Two-electron density-matrix bounds for singlet BeB⁺ at 2.7 Å, (4e, 8o)

The bond is stretched from 2.21 to 2.7 Å. H is the Coulomb Hamiltonian of 4 electrons in the 8 natural orbitals of a ¹A₁ CASSCF/cc-pVDZ solution, with 2 inner orbitals (2 a₁) kept full. This finite model is defined by its integrals in double precision, and its lower bounds say nothing about the continuum.

Orbitals (C2v labels; main atomic weights):
1 (a₁): σ; B 2s 66%, Be 2s 27%
2 (a₁): σ*; Be 2s 48%, B 2s 34%
3 (a₁): nonbonding σ; B 2p 55%, Be 2s 22%
4 (b₁), 5 (b₂): B 2pπ
6 (b₁), 7 (b₂): Be 2pπ
8 (a₁): σ*; Be 2p 65%, B 2p 20%, non-valence 13%

The determinant Φ with occupations |22000000⟩ lies at −38.8454 hartree. E is H's lowest singlet eigenvalue, in millihartree (mEh) from there, and −E will be called the correlation energy. How closely does each positivity condition bound E, and what does it forbid?

Energy bounds are rounded outwards (lower ones down, upper ones up). The gaps and percentages that follow come from the printed numbers, and are rounded down where marked ≥.

⟨H⟩ is linear in the one- and two-electron density matrices (the moments), so its minimum under conditions that every state obeys is a lower bound, here certified in interval arithmetic. The minimizing moments are called the optimum. With annihilators a, occupations n = a†a and their total N, ⟨B†B⟩ ≥ 0 for any linear combination B of monomials aa (D), a†a† (Q) or a†a (G). For aaa (T1) or a†aa (T2), the three-electron terms cancel in ⟨B†B + BB†⟩ ≥ 0. The moments are spin-invariant, and obey the sum rules ⟨X(N − 4)⟩ = ⟨XS_z⟩ = 0 for X = 1 or a†a. So the 4 electrons form 3 singlet and 3 triplet pairs, and the 12 holes 21 and 45. The 352 distinct moments fill blocks of these sizes.
operators | A₁ | A₂ | B₁ | B₂
D, Q, spin 0 | 16 | 4 | 8 | 8
D, Q, spin 1 | 8 | 4 | 8 | 8
G, spin 0 | 24 | 8 | 16 | 16
G, spin 1 | 24 | 8 | 16 | 16
T1, spin 1/2 | 52 | 32 | 42 | 42
T1, spin 3/2 | 12 | 16 | 14 | 14
T2, spin 1/2 | 160 | 96 | 128 | 128
T2, spin 3/2 | 64 | 48 | 56 | 56

H couples Φ by V = 86 mEh to a function with occupations |20200000⟩ that lies Δ = 313 above it, so those two alone reach about Δ/2 − √(V² + Δ²/4) = −22. Full CI (104 ¹A₁ functions) gives a state Ψ with the leading weights |22000000⟩ 0.833, |20200000⟩ 0.055, |11100001⟩ 0.012, |11020000⟩ 0.0097, |11002000⟩ 0.0097, |02020000⟩ 0.0078 and occupations 1.885, 1.768, 0.146, 0.060, 0.060, 0.031, 0.031, 0.020. Ψ proves E ≤ −95.621 and is numerically exact, so a lower bound's gap to that is its own slack. Among cheaper upper bounds, CISD (35 functions) gives −89.3 and CISDT (71 functions) gives −89.9.

In the ladder, Pauli caps each spin orbital at one electron. An eigenvalue is the least value of a condition's mean square over B with coefficients of norm 1, and the last column has those below −10⁻⁵ of the next two conditions, at each optimum.
conditions | E ≥ | gap | gap over −E | seconds | eigenvalues
D | −453 | 357.379 | 374% | 0.1 | Q −0.96, G −2.0
D+Pauli | −453 | 357.379 | 374% | 0.1 | Q −0.96, G −2.0
DQ | −224.8 | 129.179 | 135% | 0.1 | G −0.34, T1 −0.16
DG | −106.91 | 11.289 | 12% | 0.2 | Q −0.024, T1 −0.028
DQG | −105.65 | 10.029 | 10% | 0.2 | T1 −0.015, T2 −0.024
DQG+T1 | −103.45 | 7.829 | 8.2% | 0.4 | T2 −0.015
DQG+T2 | −95.868 | 0.247 | 0.26% | 2.8 | –
DQG+T1+T2 | −95.868 | 0.247 | 0.26% | 3.1 | –

The D+Pauli optimum violates Q, for example on orbitals 1 [σ] and 2 [σ*]. Take B₁ = a†₂↑a†₂↓ and B₂ = a†₁↑a†₁↓.
rounded mean of | Ψ | D+Pauli
B₁†B₁ = (1−n₂↑)(1−n₂↓) = 1 − n₂↑ − n₂↓ + n₂↑n₂↓ | 0.088 | 0.487
B₂†B₂ = (1−n₁↑)(1−n₁↓) = 1 − n₁↑ − n₁↓ + n₁↑n₁↓ | 0.029 | 0.389
B₁†B₂ = a₂↓a₂↑a†₁↑a†₁↓ = a†₁↑a†₁↓a₂↓a₂↑ | 0.035 | −1.295
In the last column the cross term's size exceeds the Cauchy–Schwarz limit √(0.487×0.389) = 0.435. For B = B₁ + B₂, ⟨B†B⟩ = 0.487 + 0.389 − 2×1.295 = −1.714, against 0.187 in Ψ. In all, Q closes 64% of the D+Pauli gap. Imposing this 2×2 block alone gives E ≥ −360, or 41% of the gain from Q. All of Q on these 2 orbitals gives E ≥ −308, or 64% of that gain.

The DQ optimum violates G, for example on orbitals 1 [σ] and 2 [σ*]. Take B₁ = a†₂↓a₁↓ and B₂ = a†₁↑a₂↑.
rounded mean of | Ψ | DQ
B₁†B₁ = n₁↓(1−n₂↓) = n₁↓ − n₁↓n₂↓ | 0.108 | 0.252
B₂†B₂ = (1−n₁↑)n₂↑ = n₂↑ − n₁↑n₂↑ | 0.050 | 0.027
B₁†B₂ = a†₁↓a₂↓a†₁↑a₂↑ = a†₁↑a†₁↓a₂↓a₂↑ | 0.035 | −0.155
In the last column the cross term's size exceeds the Cauchy–Schwarz limit √(0.252×0.027) = 0.082. For B = B₁ + 2B₂, ⟨B†B⟩ = 0.252 + 4×0.027 − 4×0.155 = −0.260, against 0.448 in Ψ. In all, G closes 92% of the DQ gap. Imposing this 2×2 block alone gives E ≥ −224.3, or 0.4% of the gain from G. All of G on these 2 orbitals gives E ≥ −223.8, or 0.8% of that gain.

Q closes 11% of the DG gap. Its eigenvalue −0.024 at that optimum belongs to B = 0.79 a†₁↑a†₁↓ + 0.52 a†₂↑a†₂↓ + 0.20 a†₃↑a†₃↓ + 0.12 a†₄↑a†₄↓ + 0.12 a†₅↑a†₅↓ + …

T1 closes 22% of the DQG gap. Its eigenvalue −0.015 at that optimum belongs to B = 0.61 a₃↑a₂↓a₁↑ − 0.59 a₃↑a₂↑a₁↓ − 0.27 a₈↑a₂↑a₁↓ + 0.23 a₈↑a₂↓a₁↑ + 0.20 a₃↓a₃↑a₂↑ + …

The DQG optimum violates T2, for example on orbitals 1 [σ], 2 [σ*], 3 [nonbonding σ] and 8 [σ*]. Take B₁ = a†₈↓a₃↑a₁↑, B₂ = a†₃↓a₃↑a₂↑ and B₃ = a†₃↓a₃↑a₁↑ (braces are anticommutators).
rounded mean of | Ψ | DQG
{B₁†, B₁} = n₁↑n₃↑(1−n₈↓) + (1−n₁↑)(1−n₃↑)n₈↓ = n₈↓ + n₁↑n₃↑ − n₁↑n₈↓ − n₃↑n₈↓ | 0.0598 | 0.0663
{B₂†, B₂} = n₂↑n₃↑(1−n₃↓) + (1−n₂↑)(1−n₃↑)n₃↓ | 0.0086 | 0.0063
{B₃†, B₃} = n₁↑n₃↑(1−n₃↓) + (1−n₁↑)(1−n₃↑)n₃↓ | 0.0018 | 0.0013
{B₁†, B₂} = −[n₃↑ + (1−n₃↑)]a†₁↑a†₃↓a₈↓a₂↑ = −a†₁↑a†₃↓a₈↓a₂↑ | −0.0173 | −0.0194
{B₁†, B₃} = −[n₁↑n₃↑ − (1−n₁↑)(1−n₃↑)]a†₃↓a₈↓ = (1 − n₁↑ − n₃↑)a†₃↓a₈↓ | −0.0022 | −0.0015
{B₂†, B₃} = [n₃↑(1−n₃↓) − (1−n₃↑)n₃↓]a†₂↑a₁↑ = (n₃↑ − n₃↓)a†₂↑a₁↑ | 0.0003 | −0.0039
For B = B₁ + 2B₂ + 2B₃, the last column gives ⟨B†B + BB†⟩ = 0.0663 + 4×0.0063 + 4×0.0013 − 4×0.0194 − 4×0.0015 − 8×0.0039 = −0.0181, against 0.0258 in Ψ. In all, T2 closes 98% of the DQG gap. Imposing this 3×3 block alone gives E ≥ −105.55, or 1.0% of the gain from T2. All of T2 on these 4 orbitals gives E ≥ −102.24, or 35% of that gain.

The DQG+T1 optimum violates T2, for example on orbitals 1 [σ], 2 [σ*], 3 [nonbonding σ] and 8 [σ*]. Take B₁ = a†₈↓a₃↑a₁↑, B₂ = a†₂↓a₂↑a₁↑ and B₃ = a†₁↓a₂↑a₁↑.
rounded mean of | Ψ | DQG+T1
{B₁†, B₁} = n₁↑n₃↑(1−n₈↓) + (1−n₁↑)(1−n₃↑)n₈↓ = n₈↓ + n₁↑n₃↑ − n₁↑n₈↓ − n₃↑n₈↓ | 0.0598 | 0.0703
{B₂†, B₂} = n₁↑n₂↑(1−n₂↓) + (1−n₁↑)(1−n₂↑)n₂↓ | 0.0033 | 0.0139
{B₃†, B₃} = n₁↑(1−n₁↓)n₂↑ + (1−n₁↑)n₁↓(1−n₂↑) | 0.0035 | 0.0040
{B₁†, B₂} = [n₁↑ + (1−n₁↑)]a†₂↓a†₃↑a₈↓a₂↑ = a†₂↓a†₃↑a₈↓a₂↑ | 0.0016 | −0.0011
{B₁†, B₃} = [n₁↑ + (1−n₁↑)]a†₁↓a†₃↑a₈↓a₂↑ = a†₁↓a†₃↑a₈↓a₂↑ | −0.0105 | −0.0133
{B₂†, B₃} = −[n₁↑n₂↑ − (1−n₁↑)(1−n₂↑)]a†₁↓a₂↓ = (1 − n₁↑ − n₂↑)a†₁↓a₂↓ | 0.0000 | 0.0075
For B = B₁ − 2B₂ + 4B₃, the last column gives ⟨B†B + BB†⟩ = 0.0703 + 4×0.0139 + 16×0.0040 + 4×0.0011 − 8×0.0133 − 16×0.0075 = −0.0321, against 0.0386 in Ψ. In all, T2 closes 97% of the DQG+T1 gap. Imposing this 3×3 block alone gives E ≥ −103.41, or 0.5% of the gain from T2. All of T2 on these 4 orbitals gives E ≥ −101.39, or 27% of that gain.

The optima's moments, here and above, are uncertified. In this selection, n with no arrow counts both spins, and S is an orbital's spin.
rounded mean of | Ψ | DQG+T1+T2 | DQG+T1 | DQG | DQ
n₁ | 1.885 | 1.884 | 1.863 | 1.856 | 1.612
n₂ | 1.768 | 1.765 | 1.730 | 1.728 | 1.163
n₃ | 0.146 | 0.147 | 0.167 | 0.169 | 0.268
n₄, n₅ | 0.060 | 0.061 | 0.070 | 0.074 | 0.295
n₆, n₇ | 0.031 | 0.031 | 0.035 | 0.033 | 0.134
n₈ | 0.020 | 0.020 | 0.030 | 0.033 | 0.098
a†₃↑a†₃↓a₂↓a₂↑ | −0.222 | −0.222 | −0.236 | −0.240 | −0.036
a†₄↑a†₄↓a₁↓a₁↑ | −0.093 | −0.093 | −0.113 | −0.113 | −0.187
a†₄↑a†₄↓a₂↓a₂↑ | −0.080 | −0.080 | −0.067 | −0.072 | 0.064
S₁·S₂ | −0.037 | −0.038 | −0.028 | −0.018 | 0.003
S₁·S₃ | −0.007 | −0.008 | −0.006 | −0.009 | 0.033

So −95.868 ≤ E ≤ −95.621. CISD provably holds at least 89.3/105.65 ≥ 84.5% of the correlation energy by DQG, and 89.3/95.868 ≥ 93.1% by DQG+T1+T2.